Ground state of a quantum graph with three independent loops and four Dirichlet ends

The wires are AB, AC, BD, CE, DI, EF, EG, EH, FI, FJ, GI, GJ, JK, AO, BO, CO, DO of length 1. On each, the Hamiltonian is −d²/dx². At an end marked O, ψ = 0. At the vertices A to K, ψ is continuous and its outgoing slopes add up to zero. Bound the lowest level λ₁.

Bounds are rounded outwards (lower ones down, upper ones up), and the tabulated energies are rounded up. Gaps come from the printed bounds.

The total length is 17, and cutting EH or JK would isolate a part from O, so rearrangement onto an interval with one free end gives λ₁ ≥ π²/1156 ≥ 0.00853.

The torsion function w solves −w″ = 1. Its vertex values, named after the vertices, obey Σ(own − neighbour's)/ℓ = Σℓ/2, summed over a vertex's wires, of lengths ℓ:

6A − 2B − 2C = 3
−2A + 6B − 2D = 3
−2A + 6C − 2E = 3
−2B + 6D − 2I = 3
−C + 4E − F − G − H = 2
−2E + 6F − 2I − 2J = 3
−2E + 6G − 2I − 2J = 3
−2E + 2H = 1
−2D − 2F − 2G + 6I = 3
−2F − 2G + 6J − 2K = 3
−2J + 2K = 1

So (A, B, C, D, E, F, G, H, I, J, K) = (350, 346, 530, 514, 1066, 1189, 1189, 1124, 1022, 1305, 1363)/116.

wire | ℓ | w, with x from the first end | maximum | ∫w | ∫w²
AB | 1 | 175/58 + 27x/58 − x²/2 | 3.126 at x = 27/58 | 37/12 | 9.508
AC | 1 | 175/58 + 119x/58 − x²/2 | 4.569 at C | 3.876 | 15.229
BD | 1 | 173/58 + 113x/58 − x²/2 | 4.431 at D | 3.790 | 14.542
CE | 1 | 265/58 + 297x/58 − x²/2 | 9.190 at E | 6.963 | 50.259
DI | 1 | 257/58 + 283x/58 − x²/2 | 8.810 at I | 6.704 | 46.544
EF | 1 | 533/58 + 181x/116 − x²/2 | 41/4 at F | 9.803 | 96.197
EG | 1 | 533/58 + 181x/116 − x²/2 | 41/4 at G | 9.803 | 96.197
EH | 1 | 533/58 + x − x²/2 | 281/29 at H | 9.523 | 90.710
FI | 1 | 41/4 − 109x/116 − x²/2 | 41/4 at F | 9.614 | 92.594
FJ | 1 | 41/4 + 3x/2 − x²/2 | 45/4 at J | 65/6 | 117.446
GI | 1 | 41/4 − 109x/116 − x²/2 | 41/4 at G | 9.614 | 92.594
GJ | 1 | 41/4 + 3x/2 − x²/2 | 45/4 at J | 65/6 | 117.446
JK | 1 | 45/4 + x − x²/2 | 47/4 at K | 139/12 | 134.196
AO | 1 | 175/58 − 73x/29 − x²/2 | 3.017 at A | 1.592 | 3.294
BO | 1 | 173/58 − 72x/29 − x²/2 | 2.983 at B | 1.575 | 3.223
CO | 1 | 265/58 − 118x/29 − x²/2 | 4.569 at C | 2.368 | 7.348
DO | 1 | 257/58 − 114x/29 − x²/2 | 4.431 at D | 2.299 | 6.922

For a positive function, the least value of −w″/w is a lower bound (Barta), so λ₁ ≥ 1/max w ≥ 0.08510. As a trial state, w gives λ₁ ≤ ∫w/∫w² ≈ 113.9/994.2, at most 0.1146.

A bound on λ₂ comes from the trace of the Green function. Between vertices it is the inverse R of the conductance matrix, and 348R has the lower triangle

A: 164
B: 68 164
C: 76 40 188
D: 40 76 44 188
E: 64 52 140 92 356
F: 58 58 116 116 290 435
G: 58 58 116 116 290 319 435
H: 64 52 140 92 356 290 290 704
I: 52 64 92 140 224 290 290 224 356
J: 58 58 116 116 290 377 377 290 290 551
K: 58 58 116 116 290 377 377 290 290 551 899

Setting ψ = 0 at all vertices lowers no level, and reduces Σ1/λₙ by T = Σℓ(Rᵤᵤ + Rᵤᵥ + Rᵥᵥ)/3 = (396 + 428 + 428 + 684 + 684 + 1081 + 1081 + 1416 + 1081 + 1363 + 1081 + 1363 + 2001 + 164 + 164 + 188 + 188)/1044 = 4597/348. It leaves the lowest levels π² and π². So 1/λ₁ ≤ T + 1/π², or λ₁ ≥ 0.07512, and 1/λ₂ ≤ T + 2/π² − 1/0.1146, or λ₂ ≥ 0.213.

With more digits, the energy of w is 113.856/994.247 ≈ 0.114515, and its variance is 17/994.247 − 0.114515² ≈ 0.003985. Temple's bound is 0.114515 − 0.003985/(0.213 − 0.114515), so λ₁ ≥ 0.0740, no better than Barta's 0.08510. Each further step solves −v″ = w and replaces w by v. The table gives its energy and variance, and Temple's bound both with λ₂ ≥ 0.213 and with λ₂ ≥ 0.824, which an exact count of levels proves.

step | upper | variance | lower, with 0.213 | with 0.824 | smaller gap/upper | time so far
1 | 0.114516 | 0.003985 | 0.0740 | 0.1088 | 5.0% | <1 ms
2 | 0.1111319 | 3.99×10⁻⁵ | 0.110740 | 0.111075 | 0.051% | 3 ms
3 | 0.11108210 | 6.17×10⁻⁷ | 0.11107604 | 0.11108123 | 0.00078% | 6 ms
4 | 0.111081298 | 1.01×10⁻⁸ | 0.111081198 | 0.111081283 | 1.4×10⁻⁵% | 9 ms